Lower bounds from smaller clusters, for α p p̄ p̄ π⁻

Five point charges move in continuous three-dimensional space, with H = Σ pᵢ²/2mᵢ + Σᵢ<ⱼ qᵢqⱼ/rᵢⱼ and ħ = 1. Particles 1 to 5 are α, p, p̄, p̄, π⁻, with charges +2, +1, −1, −1, −1 and masses 35.28, 8.88, 8.88, 8.88, 1.321 in muon masses, so that energies are in muonic hartree. Only Coulomb forces act, and nothing decays. E is the bottom of the spectrum, at zero total momentum, with identical particles symmetric in space. Labels such as 13 name groups of particles. Bound E by splitting H.

Bounds are rounded outwards (lower ones down, upper ones up), with each ν in the sums over pairs rounded down. Gaps, and percentages of them, come from the printed numbers.

If H is split into pieces, E is at least the sum of their ground energies. An attraction −g/r with kinetic energy νk²/2, where the momentum k is conjugate to the separation, has the ground energy −g²/(2ν). An isolated pair has ν = 1/mᵢ + 1/mⱼ:
attracting pairs | g | ν | energy alone
13, 14 | 2 | 1/35.28 + 1/8.88 | −14.19
15 | 2 | 1/35.28 + 1/1.321 | −2.547
23, 24 | 1 | 1/8.88 + 1/8.88 | −2.22
25 | 1 | 1/8.88 + 1/1.321 | −0.5750

Drop the repulsions (12, 34, 35, 45) and divide each particle's kinetic energy equally among its attractions. Rounded down, the pairs get ν₁₃ = ν₁₄ = 0.06575; ν₁₅ = 0.3879; ν₂₃ = ν₂₄ = 0.09384; ν₂₅ = 0.4160, so E ≥ −½[2 × 4/0.06575 + 4/0.3879 + 2 × 1/0.09384 + 1/0.4160] ≥ −77.851. Better, particle 1 gives 0.5 to 13 and 0.5 to 14; 2 gives 0.5 to 23 and 0.5 to 24; 3 gives 0.96 to 13 and 0.04 to 23; 4 gives 0.96 to 14 and 0.04 to 24; 5 gives 0.67 to 15 and 0.33 to 25. Then ν₁₃ = ν₁₄ = 0.1222; ν₁₅ = 0.5071; ν₂₃ = ν₂₄ = 0.06081; ν₂₅ = 0.2498, and E ≥ −½[2 × 4/0.1222 + 4/0.5071 + 2 × 1/0.06081 + 1/0.2498] ≥ −55.124.

At zero total momentum p₁ can be eliminated, and any combination Σcₙpₙ with cⱼ − cᵢ = 1 (and c₁ = 0) is conjugate to the separation of i and j. A semidefinite program picks
k₁₃ = 0.297p₂ + p₃ + 0.122p₄ + 0.183p₅, ν₁₃ = 0.1308
k₁₄ = 0.297p₂ + 0.122p₃ + p₄ + 0.183p₅, ν₁₄ = 0.1308
k₁₅ = 0.031p₂ + 0.011p₃ + 0.011p₄ + p₅, ν₁₅ = 0.541
k₂₃ = −0.734p₂ + 0.266p₃ − 0.066p₄ − 0.133p₅, ν₂₃ = 0.1064
k₂₄ = −0.734p₂ − 0.066p₃ + 0.266p₄ − 0.133p₅, ν₂₄ = 0.1064
k₂₅ = −0.093p₂ − 0.006p₃ − 0.006p₄ + 0.907p₅, ν₂₅ = 0.28
To three decimals, Σνk² is 0.141p₂² + 0.141p₃² + 0.141p₄² + 0.784p₅² + 0.057p₂·p₃ + 0.057p₂·p₄ + 0.056p₂·p₅ + 0.057p₃·p₄ + 0.057p₃·p₅ + 0.057p₄·p₅, and twice the kinetic energy is 0.141p₂² + 0.141p₃² + 0.141p₄² + 0.785p₅² + 0.057p₂·p₃ + 0.057p₂·p₄ + 0.057p₂·p₅ + 0.057p₃·p₄ + 0.057p₃·p₅ + 0.057p₄·p₅. Unrounded, the latter minus the former is positive semidefinite. So E ≥ −½[2 × 4/0.1308 + 4/0.541 + 2 × 1/0.1064 + 1/0.28] ≥ −45.463.

A triple can also keep part of a repulsion. Each takes a positive part of the kinetic form, which fixes its three ν (rounded here, with their shares of the isolated values; the rest of each is spent in triples that lack that pair). Its energy is at least inf (hφ)/φ for its Hamiltonian h and any φ > 0 (Barta). Here log φ is a polynomial of 255 terms in compactified distances, and Bernstein expansions verify the infimum. With optimized shares:
134: potential −1.06/r₁₃ − 1.06/r₁₄ + 1/r₃₄, with ν₁₃ = 0.06546 (46%), ν₁₄ = 0.06546 (46%), ν₃₄ = 0.07762 (34%). Its pair 13 alone would have −8.582, and the triple is above −9.3259.
135 (and likewise 145): potential −0.36/r₁₃ − 0.94/r₁₅ + 0.87/r₃₅, with ν₁₃ = 0.02856 (20%), ν₁₅ = 0.19328 (25%), ν₃₅ = 0.14980 (17%). Its pair 15 alone would have −2.286, and the triple is above −2.3082.
235 (and likewise 245): potential −0.06/r₂₃ − 0.305/r₂₅ + 0.13/r₃₅, with ν₂₃ = 0.01566 (7.0%), ν₂₅ = 0.17996 (21%), ν₃₅ = 0.09361 (11%). Its pair 25 alone would have −0.2585, and the triple is above −0.2669.
123 (and likewise 124): potential −0.58/r₁₃ − 0.94/r₂₃ + 0.95/r₁₂, with ν₁₃ = 0.04688 (33%), ν₂₃ = 0.12314 (55%), ν₁₂ = 0.02655 (19%). Its pair 13 alone would have −3.588, and the triple is above −3.6156.
125: potential −0.12/r₁₅ − 0.39/r₂₅ + 0.1/r₁₂, with ν₁₅ = 0.1900 (24%), ν₂₅ = 0.2470 (28%), ν₁₂ = 0.0037 (2.6%). Its pair 25 alone would have −0.3079, and the triple is above −0.3286.
No attraction goes to 234. So E ≥ −9.3259 − 2 × 2.3082 − 2 × 0.2669 − 2 × 3.6156 − 0.3286 ≥ −22.036.

From above, the separately calculated fragments 134 + 25 give E ≤ −21.078, which 300 correlated Gaussians don't improve. Relative to that energy:
pieces | E ≥ | gap | seconds
pairs, equal shares | −77.851 | 269% | –
pairs, tuned shares | −55.124 | 162% | –
pairs, mixed momenta | −45.463 | 116% | 0.04
triples | −22.036 | 4.5% | 99
Thus −22.036 ≤ E ≤ −21.078, from the row for triples. Triples close 96% of the gap that pairs leave.

The rest is uncertified. The triples' own trial energies add up to −21.869, so up to about 17% of their gap comes from bounding them, and the rest from the splitting. With the repulsions dropped, the best triples would give about −44.5. The last column is the loss, relative to |E|, of the best splitting without that triple and its copies.
triple | loss without it
134 | 35%
135 (×2) | 12%
235 (×2) | under 0.5%
123 (×2) | 42%
125 | under 0.5%